A band-filling lower bound for the Hubbard model on the face-centred cubic lattice at n = 5/6

Spin-½ electrons move on an infinite three-dimensional lattice. The bond vectors, in the lattice basis, are (1,0,0), (0,1,0), (0,0,1), (1,0,−1), (1,−1,0), (0,1,−1). Each site has twelve bonds.

  H = −Σ_bonds t T_ij + Σ_sites U d_i,

with T_ij = Σ_σ (c†_iσ c_jσ + h.c.), n_i = n_i↑ + n_i↓ and d_i = n_i↑ n_i↓. Here t = 1 and U = 16. There are n = 5/6 electrons per site, and e is the ground-state energy per site. How well does Pauli's principle for the Hubbard operators bound e?

Bounds are rounded outwards (lower ones down, upper ones up), and a tiny safety margin can shift even round values. Gaps and percentages come from the printed numbers.

All sites are equivalent, so a ground state averaged over lattice symmetries and spin rotations has ⟨n_iσ⟩ = 5/12. Split c_σ into ξ_σ = c_σ(1 − n_−σ) and η_σ = c_σ n_−σ. Their mean anticommutators are 7/12 and 5/12, with no cross term. On a site Σ_σ η†η = 2d and ξ†η = 0, so for any μ and λ, H − μN is a quadratic form in (ξ, η). Each level ε of the hopping matrix gives it the block [[ε − μ, ε − λ], [ε − λ, ε − μ + 8]]. Since 0 ≤ A†A ≤ {A, A†} for any sum A of these operators, the matching block of occupations lies between 0 and diag(7/12, 5/12). Its least energy f is the sum of the negative eigenvalues of that diagonal matrix times the form's block. They solve E² − τE + D = 0, with τ the product's trace and D its determinant. With both spins,
  e ≥ (5/6)μ + 2 avg f(ε),
where avg is the mean over the levels.

The band is ε = −2 cos k₁ − 2 cos k₂ − 2 cos k₃ − 2 cos(k₁ − k₃) − 2 cos(k₁ − k₂) − 2 cos(k₂ − k₃). Let w sum the products of t over the walks of j steps from the origin to each site. By j:
    1: 1 on (−1,0,0), (−1,0,1), (−1,1,0), (0,−1,0), (0,−1,1), (0,0,−1), (0,0,1), (0,1,−1), (0,1,0), (1,−1,0), (1,0,−1), (1,0,0). Σw² = 12.
    2: 12 on (0,0,0); 4 on 18 sites; 2 on 24 sites; 1 on 12 sites. Σw² = 540.
    3: 48 on (0,0,0); 45 on 12 sites; 24 on 6 sites; 18 on 24 sites; 12 on 12 sites; 9 on 24 sites; 6 on 8 sites; 3 on 48 sites; 1 on 12 sites. Σw² = 42240.
    4: 540 on (0,0,0); 360 on 12 sites; 288 on 6 sites; 204 on 24 sites; 148 on 12 sites; 96 on 24 sites; 72 on 8 sites; 52 on 48 sites; 36 on 6 sites; 24 on 36 sites; 16 on 24 sites; 12 on 24 sites; 6 on 24 sites; 4 on 48 sites; 1 on 12 sites. Σw² = 4038300.
    5: 4320 on (0,0,0); 3520 on 12 sites; 2640 on 6 sites; 2080 on 24 sites; 1600 on 12 sites; 1240 on 24 sites; 960 on 8 sites; 710 on 48 sites; 480 on 6 sites; 405 on 12 sites; 370 on 24 sites; 280 on 24 sites; 220 on 24 sites; 160 on 24 sites; 115 on 48 sites; 100 on 24 sites; 50 on 48 sites; 40 on 12 sites; 30 on 24 sites; 25 on 24 sites; 20 on 24 sites; 10 on 48 sites; 5 on 48 sites; 1 on 12 sites. Σw² = 423550512.
The moment M_j = avg ε^j is (−1)^j w at the start, and M_2j = Σw². These and longer walks give M_1 = 0, M_2 = 12, M_3 = −48, M_4 = 540, M_5 = −4320, M_6 = 42240, M_7 = −403200 and M_8 = 4038300.

A site's |t| add up to 12, so x = ε/12 lies in [−1, 1], and any polynomial p(x) ≤ f there gives a bound. It suffices that p ≤ 0, p ≤ τ and p² − τp + D ≥ 0, which exact root isolation confirms. The mean of x^j is M_j/12^j.
  μ = 1.1, λ = −1.4: τ = ε + 67/30, D = (35/48)ε − 1337/576, p = −7.68x² + 5.008x − 0.817, and 11/12 + 2(−0.817 − 7.68 × 1/12) gives e ≥ −1.9974.
  μ = 1.6, λ = −0.4: τ = ε + 26/15, D = (35/36)ε − 91/36, p = −1.919x⁴ − 6.886x³ − 8.966x² + 6.537x − 0.966, and 4/3 + 2(−0.966 − 8.966 × 1/12 − 6.886 × (−1/36) − 1.919 × 5/192) gives e ≥ −1.8104.
  μ = 1.5, λ = −0.6: τ = ε + 11/6, D = (133/144)ε − 2359/960, p = 0.369x⁶ + 4.342x⁵ + 4.234x⁴ − 4.731x³ − 9.437x² + 6.131x − 0.909, and 1.25 + 2(−0.909 − 9.437 × 1/12 − 4.731 × (−1/36) + 4.234 × 5/192 + 4.342 × (−5/288) + 0.369 × 55/3888) gives e ≥ −1.7979.
For the last, with each entry rounded from its exact value:
ε | τ | D | roots | f | p
−12 | −10.167 | −13.541 | −11.359, 1.192 | −11.359 | −11.485
−9 | −7.167 | −10.770 | −8.442, 1.276 | −8.442 | −8.445
−6 | −4.167 | −7.999 | −5.596, 1.429 | −5.596 | −5.608
−3 | −1.167 | −5.228 | −2.943, 1.776 | −2.943 | −2.945
0 | 1.833 | −2.457 | −0.899, 2.733 | −0.899 | −0.909
3 | 4.833 | 0.314 | 0.066, 4.768 | 0 | −0.019
6 | 7.833 | 3.084 | 0.416, 7.418 | 0 | −0.388
9 | 10.833 | 5.855 | 0.571, 10.263 | 0 | −1.179
12 | 13.833 | 8.626 | 0.655, 13.179 | 0 | −0.001

Upper bounds come from trial states. Uncorrelated sites, filled at random so as to minimize just the on-site terms, have energy 0. A Hartree–Fock state in a doubled cell (local spins up to 0.38, hardly any net spin) gives e ≤ −1.0534. Separate rods holding 13/24 of the bonds, in matrix-product states of bond dimension 50, give e ≤ −0.8655. A gap is the distance from a lower bound to −1.0534, relative to the energy 1.0534 gained over the uncorrelated sites.

Higher degrees use longer walks:
highest degree allowed | μ | λ | lower bound | gap | seconds
2 | 1.1 | −1.4 | −1.9974 | 90% | 0.2
4 | 1.6 | −0.4 | −1.8104 | 72% | 0.2
6 | 1.5 | −0.6 | −1.7979 | 71% | 0.2
8 | 1.55 | −0.61 | −1.7914 | 70% | 0.3
12 | 1.56 | −0.62 | −1.7891 | 70% | 0.6
16 | 1.46 | −0.61 | −1.7856 | 70% | 0.7
24 | 1.47 | −0.6 | −1.7802 | 69% | 1

Bounding the two parts of H separately gives −2.7527 for the free band (at degree 24) and 0 for the on-site term, a gap of 161%. The table's last row closes 57% of that. With λ = μ, so that no multiple of ξ†η = 0 is added to H − μ Σ c†c, degree 24 gives −2.1390 in place of −1.7802.

Anderson's bound instead spreads one cell of H − μN over equivalent terms of an operator h on the sites 011 012 021 101 110 111, numbered from 1, and takes its lowest level over all particle numbers. Sites are named by position, so 100 is the site at (1,0,0). The best weights, at μ = 6.13, round to
  h = −4.81(T_12 + T_13 + T_14 + T_15 + T_26 + T_36 + T_46 + T_56)/8 − 0.76 T_16 − 0.43(T_23 + T_45)/2 + 11.14(d_1 + d_6)/2 + 4.86(d_2 + d_3 + d_4 + d_5)/4 − 4.03(n_1 + n_6)/2 − 2.1(n_2 + n_3 + n_4 + n_5)/4.
With 0, 1, 2, … electrons the lowest levels are about 0.00, −3.74, −6.66, −7.32, −7.829, −7.829, −7.830, −7.46, −6.65, −5.80, −4.27, −0.58, 3.74. The proved minimum gives e ≥ −7.8304 + 6.13 × 5/6 ≥ −2.7221. A separate certificate, not shown, has less rounded coefficients, and its own minimum over all particle numbers gives −2.7212.
Below, n varies, and new upper bounds are from mean-field states.
n | separate parts | degree 24 | cluster | upper bound
1/4 | −1.8040 | −1.7439 | −2.8539 | −1.5371
1/2 | −2.5480 | −2.2506 | −3.6509 | −1.6038
3/4 | −2.7601 | −2.0104 | −3.1112 | −1.2489
5/6 | −2.7527 | −1.7802 | −2.7212 | −1.0534
1 | −2.6535 | −1.0782 | −1.5810 | −0.4672
The cluster never beats the degree-24 bound here.

Result: −1.7802 ≤ e ≤ −1.0534, a gap of 69%. The lower bound comes from band filling at degree 24, by a separate certificate that is not shown.